Bazley's bounds for two electrons on a 3-sphere

Two electrons on the surface of a 3-sphere in ℝ⁴ have H = −½(∇₁² + ∇₂²) + V, with V = 5/r along the chord r, for unit radius. For a radius of 5 bohr the energy is E/25 hartree. E is the second level of symmetry ³Pᵉ, whose states are functions of r times x₁y₂ − x₂y₁.

Bounds are rounded outwards (lower ones down, upper ones up). Gaps and other percentages come from the printed numbers.

Write the state as f(r) times the free state with orbital momenta 1 and 1. On f, H = 3 + K + V, and means ⟨…⟩ have the weight r⁴(4 − r²)^(3/2) on [0, 2]. Here Krᵏ = ¼k(k + 8) rᵏ − k(k + 3) rᵏ⁻², so Kr² = −10 + 5r² and Kr⁴ = −28r² + 12r⁴. ⟨Krᵏ⟩ = 0 and ⟨r⟩ = μ = (4096/945)/π ≈ 1.379680 give ⟨r⁻¹⟩ = (9/16)μ, ⟨r²⟩ = 2, ⟨r³⟩ = (24/11)μ, ⟨r⁴⟩ = 14/3, ⟨r⁵⟩ = (768/143)μ, ⟨r⁶⟩ = 12, ⟨r⁷⟩ = (2048/143)μ, ⟨r⁸⟩ = 33 and ⟨r⁹⟩ = (98304/2431)μ.

K has eigenfunctions f₀ = 1, f₁ = 1 − (1/2)r² and f₂ = 1 − (6/5)r² + (3/10)r⁴, at 0, 5 and 12, and ⟨f₁²⟩ = ⟨1 − r² + (1/4)r⁴⟩ = 1 − 2 + 7/6 = 1/6 and ⟨f₂²⟩ = ⟨1 − (12/5)r² + (51/25)r⁴ − (18/25)r⁶ + (9/100)r⁸⟩ = 1 − 24/5 + 238/25 − 216/25 + 297/100 = 1/20. If P projects on the first n, Schwarz's inequality gives Bazley's V ≥ P(PV⁻¹P)⁻¹P. K plus this smaller operator is an n × n matrix with all other levels untouched, so its levels are lower bounds. V⁻¹ = r/5 needs
⟨f₀|r|f₀⟩ = ⟨r⟩ = μ
⟨f₀|r|f₁⟩ = ⟨r − (1/2)r³⟩ = μ − (12/11)μ = −(1/11)μ
⟨f₁|r|f₁⟩ = ⟨r − r³ + (1/4)r⁵⟩ = μ − (24/11)μ + (192/143)μ = (23/143)μ
⟨f₀|r|f₂⟩ = ⟨r − (6/5)r³ + (3/10)r⁵⟩ = μ − (144/55)μ + (1152/715)μ = −(1/143)μ
⟨f₁|r|f₂⟩ = ⟨r − (17/10)r³ + (9/10)r⁵ − (3/20)r⁷⟩ = μ − (204/55)μ + (3456/715)μ − (1536/715)μ = −(17/715)μ
⟨f₂|r|f₂⟩ = ⟨r − (12/5)r³ + (51/25)r⁵ − (18/25)r⁷ + (9/100)r⁹⟩ = μ − (288/55)μ + (39168/3575)μ − (36864/3575)μ + (221184/60775)μ = (2887/60775)μ.
Normalized, V⁻¹ ≈ [[0.2759, −0.06145, −0.008630], [−0.06145, 0.2663, −0.07187], [−0.008630, −0.07187, 0.2622]], which is inverted before rounding.
For n = 2, inverting and adding K gives [[3.8203, 0.8815], [0.8815, 8.9587]], with second eigenvalue 6.3895 + √(2.5692² + 0.8815²) ≈ 9.106 < 12, so E − 3 ≥ 9.105.
For n = 3, inverting and adding K gives [[3.8589, 0.9986, 0.4008], [0.9986, 9.3138, 1.2155], [0.4008, 1.2155, 16.1609]], with second eigenvalue 9.259 < 21, so E − 3 ≥ 9.258.

From above, ⟨1/r − (1/2)r⟩ = (9/16)μ − (1/2)μ = (1/16)μ and ⟨1/r − r + (1/4)r³⟩ = (9/16)μ − μ + (6/11)μ = (19/176)μ give the Ritz matrix [[3.880, 1.056], [1.056, 9.468]], with second eigenvalue 6.674 + √(2.794² + 1.056²) ≈ 9.661. Here are the bounds on E − 3, with gaps relative to V's shift of this level, about 4.30.
n | lower | upper | gap
2 | 9.105 | 9.662 | 13%
3 | 9.258 | 9.315 | 1.3%
4 | 9.282 | 9.301 | 0.44%
8 | 9.2948 | 9.2963 | 0.035%
16 | 9.29597 | 9.29609 | 0.0028%
32 | 9.2960721 | 9.2960798 | 0.00018%
The last step divides the gap by 0.0028/0.00018 ≈ 16 ≈ 2^4.0, and 96% of the rest is the lower bound's, measured from the middle of the final enclosure. Even functions miss the cusp f′(0)/f(0) = 5/4. Inner projections and Rayleigh–Ritz on 6 powers of r, odd ones included (20 ms), give 9.2960795237 ≤ E − 3 ≤ 9.2960795255. Altogether 12.2960795237 ≤ E ≤ 12.2960795255.